9 + 7 unequal charges on the sphere S² with the Coulomb repulsion 1/r

16 classical particles lie on the unit sphere in ℝ³: 9 of kind A with charge q = 1 and 7 of kind B with charge q = 3. A pair at chord distance r has the energy qq′ times 1/r. Enclose the lowest total energy E₀.

Bounds are rounded outwards (lower ones down, upper ones up). Unless stated otherwise, gaps come from the printed bounds, and shares of the gap are rounded so that they add up.

With t = x·y = 1 − r²/2, two unit charges have f(t) = 1/(2 − 2t)^(1/2). The zonal polynomials of S² are P₁ = t, P₂ = (3t² − 1)/2, P₃ = (5t³ − 3t)/2, P₄ = (35t⁴ − 30t² + 3)/8, … By the addition theorem, Σ_ij z_i z_j P_k(t_ij) ≥ 0 for any weights z.

First take z = q. Then any h = Σ c_k P_k ≤ f with c₁, c₂, … ≥ 0 gives E₀ ≥ [900c₀ − 72h(1)]/2, as Σq = 30 and Σq² = 72. That is the Delsarte–Yudin problem for M = 25/2 ≈ 12.5 equal particles. If their low multipoles vanished, a particle's partners would have Σ t^j = M⟨t^j⟩ − 1, with the uniform average ⟨t^j⟩, that is −1, 3.1667, −1, 1.5, −1, 0.7857, … The best h of degree m touches f at the nodes t of their Gauss or Radau rule, with weights w, and proves 36 Σ w f. The table uses the unrounded t and w.
m | t (w) | f(t) | lower bound
1 | −2/23 (11.5) | 0.6782 | 280.7
2 | −1 (2.8), 0.206 (8.7) | 0.5000, 0.7937 | 299.0
3 | −0.636 (5.41), 0.401 (6.09) | 0.5528, 0.9134 | 307.93
4 | −1 (1.08), −0.432 (5.3), 0.463 (5.12) | 0.5000, 0.5909, 0.9648 | 310.01
5 | −0.936 (1.49), −0.390 (5.01), 0.469 (5) | 0.5082, 0.5997, 0.9706 | 310.16

A single h touches f at the same t for all pairs, whatever their charges. Instead give pairs of the kinds a and b their own h_ab = c_ab + Σ G_k[a, b] P_k ≤ f. If the matrices G_k are positive semidefinite, each multipole term T_k = ½ Σ_ij q_i q_j G_k[a_i, a_j] P_k(t_ij) is nonnegative, and E is a constant plus Σ_pairs qq′(f − h_ab) + Σ T_k. A certificate of degree 4, checked in interval arithmetic, is
h_AA = 0.85247 + 0.6192 P₁ + 0.4047 P₂ + 0.2439 P₃ + 0.1059 P₄
h_AB = 0.84129 + 0.5552 P₁ + 0.3184 P₂ + 0.1508 P₃ + 0.0463 P₄
h_BB = 0.82169 + 0.4979 P₁ + 0.2506 P₂ + 0.0947 P₃ + 0.0203 P₄
The G_k pass an exact positivity test, with determinants 5.3×10⁻⁵, 3.9×10⁻⁵, 0.00036, 6.1×10⁻⁶. The constant is qq′c_ab for each pair, less ½q² Σ_k G_k[a, a] for each particle:
E₀ ≥ 36 × 0.85247 + 189 × 0.84129 + 189 × 0.82169 − 4.5 × 1.3737 − 31.5 × 0.8635 = 311.61024.

Semidefinite programs give the best certificates. The middle columns are the dual optimum's nearest shell with at least 0.05 partners, as t (partners), and are uncertified.
degree | A around A | A around B | B around B | lower bound | seconds
1 | 0.013 (8) | −0.058 (9) | −0.134 (6) | 281.0 | 0.08
2 | 0.348 (6.82) | 0.247 (6.39) | 0.132 (4.75) | 299.5 | 0.1
4 | 0.684 (3.7) | 0.522 (3.53) | 0.326 (3.26) | 311.66 | 0.2
5 | 0.746 (2.34) | 0.55 (3.69) | 0.314 (3.1) | 312.531 | 0.3
6 | 0.752 (1.79) | 0.562 (3.91) | 0.31 (2.87) | 312.690 | 0.3
10 | 0.741 (1.2) | 0.575 (4.19) | 0.35 (2.06) | 312.922 | 0.5
18 | 0.741 (1.2) | 0.576 (4.19) | 0.349 (2.07) | 312.923 | 0.99

The best of 800 numerical descents (point group C3v) has its nearest pairs in these ranges (up to four in a row).
pairs | t (partners) | energy of all such pairs
A around A | 0.77 to 0.71 (2), 0.25 (0.67), 0.05 (1.33), −0.05 (1.33) | 29.959
A around B | 0.64 to 0.55 (3.43), 0.08 (0.86), −0.1 (0.86), −0.55 to −0.66 (3.43) | 149.129
B around B | 0.37 to 0.31 (2.57), −0.29 (0.86), −0.35 to −0.38 (1.71), −1 (0.86) | 133.978
So 312.923 ≤ E₀ ≤ 313.066. Relative to the correlation energy (the 100.9 saved over random positions), the gap is 2.9% with a single h of degree 5, and with matrices 32% at degree 1, 13% at 2, 1.4% at 4, 0.53% at 5, 0.37% at 6, 0.14% at 10 and 0.14% at 18.

From unrounded values, the last gap comes from f − h on AB pairs (25%), T₁ (14%), T₅ (12%), T₂ (9%) and other terms, each no larger (40% in all). In the degree-18 certificate, the top eigenvectors of G₁, G₂, …, times the charges, weight a B 2.59, 2.19, 1.69, 1.11, 0.46, −0.33, −1.21 times as much as an A, against the charge ratio 3.